Ground-state bootstrap of a loop of three Josephson junctions

Superconducting islands 1 and 2 and the ground, 0, are joined by the junctions 1–0 (area 0.75), 1–2 and 2–0. A junction of the default area, 1, has capacitance C and Josephson energy 10, in units of e²/2C. A further capacitance C joins 1–2. H = 4nᵀc⁻¹n + V, where c is the capacitance matrix in units of C, nⱼ = −i ∂/∂φⱼ counts Cooper pairs, with no cut-off, and
  V = −7.5 cos φ₁ − 10 cos φ₂ − 10 cos(φ₁ − φ₂).
Bound the ground energy E₀ on both sides.

Bounds, including derived ones, are rounded outwards (lower ones down, upper ones up). Gaps and growth factors come from the printed numbers.

Here c = [2.75, −2; −2, 3], so the charging energy is (48n₁² + 64n₁n₂ + 44n₂²)/17. The ground state is invariant under (φ₁, φ₂) → (−φ₁, −φ₂). For an angle θ, write i[H, θ] = 2κm with [θ, m] = i, and V′ = i[m, V]. The stationarity of m sin tθ is the recursion 2κt⟨m cos tθ m⟩ = ⟨V′ sin tθ⟩ − ½κt³⟨cos tθ⟩. For instance, at t = 1:
  θ = φ₁: κ = 48/17, m = (3n₁ + 2n₂)/3, V′ = (45 sin φ₁ + 40 sin φ₂ + 20 sin(φ₁ − φ₂))/6
    ⟨m cos θ m⟩ = (765 − 288⟨cos φ₁⟩ + 340⟨cos φ₂⟩ − 765⟨cos 2φ₁⟩ − 680⟨cos(φ₁ + φ₂)⟩ + 680⟨cos(φ₁ − φ₂)⟩ − 340⟨cos(2φ₁ − φ₂)⟩)/1152
  θ = φ₁ − φ₂: κ = 28/17, m = (4n₁ − 3n₂)/7, V′ = (30 sin φ₁ − 30 sin φ₂ + 70 sin(φ₁ − φ₂))/7
    ⟨m cos θ m⟩ = (595 + 255⟨cos φ₁⟩ + 255⟨cos φ₂⟩ − 98⟨cos(φ₁ − φ₂)⟩ − 255⟨cos(2φ₁ − φ₂)⟩ − 255⟨cos(φ₁ − 2φ₂)⟩ − 595⟨cos(2φ₁ − 2φ₂)⟩)/392
  θ = φ₂: κ = 44/17, m = (8n₁ + 11n₂)/11, V′ = (60 sin φ₁ + 110 sin φ₂ − 30 sin(φ₁ − φ₂))/11
    ⟨m cos θ m⟩ = (935 + 255⟨cos φ₁⟩ − 242⟨cos φ₂⟩ − 510⟨cos(φ₁ + φ₂)⟩ + 510⟨cos(φ₁ − φ₂)⟩ − 935⟨cos 2φ₂⟩ − 255⟨cos(φ₁ − 2φ₂)⟩)/968

For a real periodic F, H is the local energy ε = (H exp F)/exp F plus a positive form in the operators ∂ⱼ − ∂ⱼF. Take
  F = 0.8 cos φ₁ + 1.1 cos φ₂ + 1.5 cos(φ₁ − φ₂)
  ∂₁F = −0.8 sin φ₁ − 1.5 sin(φ₁ − φ₂)
  ∂₂F = −1.1 sin φ₂ + 1.5 sin(φ₁ − φ₂)
  ε = (−3674 − 5445 cos φ₁ − 7040 cos φ₂ + 768 cos 2φ₁ + 1408 cos(φ₁ + φ₂) − 7808 cos(φ₁ − φ₂) + 1331 cos 2φ₂ + 960 cos(2φ₁ − φ₂) + 990 cos(φ₁ − 2φ₂) + 1575 cos(2φ₁ − 2φ₂))/850
A sum of squares proves ε ≥ −20.45, so E₀ ≥ −20.45. With more harmonics,
  F = 0.85 cos φ₁ + 1.4 cos φ₂ − 0.04 cos(φ₁ + φ₂) + 1.91 cos(φ₁ − φ₂) − 0.07 cos 2φ₂ − 0.11 cos(2φ₁ − 2φ₂)
  ε = (−563835 − 572660 cos φ₁ − 615160 cos φ₂ + 83324 cos 2φ₁ + 175244 cos(φ₁ + φ₂) − 716300 cos(φ₁ − φ₂) + 155528 cos 2φ₂ − 13600 cos(2φ₁ + φ₂) + 148360 cos(2φ₁ − φ₂) − 40320 cos(φ₁ + 2φ₂) + 194440 cos(φ₁ − 2φ₂) − 43120 cos 3φ₂ + 176 cos(3φ₁ − φ₂) + 624 cos(2φ₁ + 2φ₂) + 193767 cos(2φ₁ − 2φ₂) + 2128 cos(φ₁ + 3φ₂) − 16220 cos(φ₁ − 3φ₂) + 2156 cos 4φ₂ − 14960 cos(3φ₁ − 2φ₂) − 18480 cos(2φ₁ − 3φ₂) − 58828 cos(3φ₁ − 3φ₂) + 1848 cos(2φ₁ − 4φ₂) + 3388 cos(4φ₁ − 4φ₂))/85000
Now ε ≥ −20.15, so E₀ ≥ −20.15.

At level L, an operator O combines products of up to L of V's exponentials, and of up to L − 1 with one nⱼ. Every state has ⟨O†O⟩ ≥ 0, and the ground state is stationary and has ⟨O†[H, O]⟩ ≥ 0 too. The least and greatest ⟨H⟩ that they allow bound E₀, by exactly checked semidefinite duals. The gap is from the lower bound to the best trial energy, relative to the zero-point energy, E₀ − min V ≈ 7.60.

L | operators | lower, from ⟨O†O⟩ alone | lower | upper | gap | seconds
1 | 9 | −20.36 | −20.31 | none | 0.054 | 0.07
2 | 33 | −19.911 | −19.9003 | −18.77 | 3.6×10⁻⁴ | 0.3
3 | 75 | −19.8988 | −19.897634 | −19.878 | 8.9×10⁻⁶ | 4

Trial states give E₀ ≤ −17.98 (a product state) and E₀ ≤ −19.897566 (all |nⱼ| ≤ 15). With constraints left out at level 2:

restriction | lower | distance from the best trial energy grows by
no exponential multiplies an nⱼ | −19.962 | ×24
no product of two exponentials | −19.918 | ×7.5
no new operator uses φ₁ | −19.9021 | ×1.7
no new operator uses φ₁ − φ₂ | −19.9043 | ×2.5
no new operator uses φ₂ | −19.9037 | ×2.2

The constraints bound other means too. The last two columns are uncertified.

mean of | certified at level 2, with ⟨H⟩ ≤ the trial energy | an optimum of ⟨O†O⟩ ≥ 0 at level 1 | product state
cos φ₁ | [0.83364, 0.83415] | 0.83 | 0.85
cos(φ₁ − φ₂) | [0.87879, 0.87914] | 0.88 | 0.74
cos φ₂ | [0.84969, 0.85018] | 0.85 | 0.87
n₁² | [1.1302, 1.1327] | 1.00 | 0.78
n₁n₂ | [−0.7506, −0.7485] | −0.67 | 0 within 10⁻⁴
n₂² | [1.2633, 1.2658] | 1.12 | 0.88

O = −0.2 sin φ₁ + 0.2 sin φ₂ − sin(φ₁ − φ₂) has zero mean, ⟨O[H, O]⟩ ≤ 1.862 and ⟨O²⟩ ≥ 0.284, so E₁ − E₀ ≤ 6.557 (diagonalization gives 6.375). With a flux phase of π/2 on junction 1–2 instead, level 2 and a trial state put E₀ in [−16.8577, −16.8555], higher by at least 3.03. With a flux phase of π on junction 1–2 instead, level 2 and a trial state put E₀ in [−9.639, −9.623], higher by at least 10.2. The harmonic approximation min V + ½Σω, with min V ≈ −27.5 and ω ≈ 6.86, 8.94, gives −19.6, which is provably too high.